Quantum free energy of a tilted sextic well at T = 1

With ħ and Boltzmann's constant 1, H = p²/2 + V on the whole line, and V = x⁶ + (1/2)x. Bound F = −T ln Z, where Z = tr e^(−H/T).

Bounds are rounded outwards (lower ones down, upper ones up), and the gaps between them come from the printed numbers, unless stated otherwise.

Take a Gaussian state centred at −1/12 with variances 1/4 in x and 3/2 in p. By Wick, ⟨x⁶⟩ ≈ 0.25409, so ⟨H⟩ ≈ 0.75000 + 0.25409 − 0.04167 ≈ 0.96242. The variances' product is (n + ½)² = 3/8, and that Bose occupation n gives the entropy S = (n + 1)ln(n + 1) − n ln n ≈ 0.36410. Any state has ⟨H⟩ − TS ≥ F (Gibbs–Bogoliubov), so F ≤ 0.5984.

Oscillator states |n⟩ of frequency 22/9 about −1/9 have ⟨H⟩ ≈ 0.171159n³ + 0.303226n² + 1.61196n + 0.707638, whose lowest values are 0.708, 2.794, 6.514, 12.894, 22.961. By Peierls's inequality their Boltzmann factors sum to at most Z, so all those with n ≤ 39 together give F ≤ 0.5880.

From below, V = (27/25)x² + (1/2)x − 54/125 + P with P = (x² + 6/5)(x² − 3/5)² ≥ 0. Dropping P lowers every level, and leaves a harmonic well with floor −0.4899 at −25/108 and ω² = 54/25. The floor plus T ln(2 sinh(ω/2T)), about −0.4899 + 0.4735, gives F ≥ −0.0164.

Golden–Thompson, tr e^(A+B) ≤ tr e^A e^B, puts F above its classical value: Z ≤ √(T/2π) ∫e^(−V/T). The first factor is 0.39894, and interval arithmetic puts the integral at most 1.9303, so F ≥ 0.2612. Keeping ω²(x + 1/5)²/2 with the kinetic energy, for ω = 2, Mehler's kernel gives Z ≤ √(ω/(2π sinh(ω/T))) ∫exp((κ(x + 1/5)² − V)/T) with κ = ω²/2 − Tω tanh(ω/2T) ≈ 0.4768. The first factor is 0.29625, and with κ unrounded the integral is at most 2.2681, so F ≥ 0.3976.

Jensen's inequality for paths about their centroid (Feynman–Hibbs) smears V with variance 1/(12T) = 1/12 into x⁶ + (5/4)x⁴ + (5/16)x² + (1/2)x + 5/576. The same formula then bounds Z from below, with an integral of at least 1.4602, so F ≤ 0.5404. Binding paths to their centroid with frequency ω = 5/2 (Feynman–Kleinert) cuts the variance to v = (T/ω²)(u coth u − 1) ≈ 0.0757702, where u = ω/2T, and adds T ln(sinh u/u) − ω²v/2 ≈ 0.011277. The potential is then about x⁶ + 1.137x⁴ + 0.2584x² + 0.5x + 0.01780. Unrounded, it gives an integral of at least 1.4827, so F ≤ 0.5251.

Another split, picked for its gap in a larger basis, is V = (27/4)x² + (1/2)x − 27/4 + P with P = (x² + 3)(x² − 3/2)². Now keep P, and let Π project on the harmonic well's lowest states. The levels of ΠHΠ bound F from above. Replacing P by the smaller PΠ(ΠPΠ)⁻¹ΠP (Bazley–Fox) bounds it from below, and changes only finitely many harmonic levels, so the rest sum exactly. Gaps are relative to the estimated mean energy above V's minimum, Δ ≈ 1.18.
states | F ≥ | F ≤ | gap/Δ | time
2 | 0.181 | 0.811 | 53% | <0.01 s
4 | 0.498 | 0.519 | 1.8% | <0.01 s
6 | 0.501 | 0.513 | 1.0% | <0.01 s
8 | 0.5040 | 0.5052 | 0.10% | <0.01 s
12 | 0.50439 | 0.50451 | 0.010% | <0.01 s
16 | 0.5044265 | 0.5044357 | 0.00078% | <0.01 s
24 | 0.5044283 | 0.5044285 | 1.7×10⁻⁵% | <0.01 s
With 8 states the first levels lie in [0.6468, 0.6474], [2.581, 2.586], [5.39, 5.42], [8.86, 8.91], [12.77, 13.34]. With the first split, 12 states would leave an unrounded gap of 0.70% of Δ.

These are the bounds on F over a range of temperatures, with each simple method's parameters chosen anew.
T | harmonic: F ≥ | classical: F ≥ | Mehler: F ≥ | 24 states | Gaussian: F ≤ | Peierls: F ≤ | Hibbs: F ≤ | Kleinert: F ≤
4 | −3.836 | −2.510 | −2.428 | [−2.353, −2.352] | −1.910 | −2.097 | −2.347 | −2.349
2 | −0.990 | −0.348 | −0.244 | [−0.153, −0.152] | 0.053 | −0.009 | −0.139 | −0.143
1 | −0.017 | 0.261 | 0.397 | [0.504, 0.505] | 0.599 | 0.588 | 0.541 | 0.526
1/2 | 0.233 | 0.319 | 0.510 | [0.636, 0.637] | 0.696 | 0.695 | 0.745 | 0.674
1/4 | 0.277 | 0.211 | 0.479 | [0.646, 0.647] | 0.700 | 0.701 | 1.188 | 0.696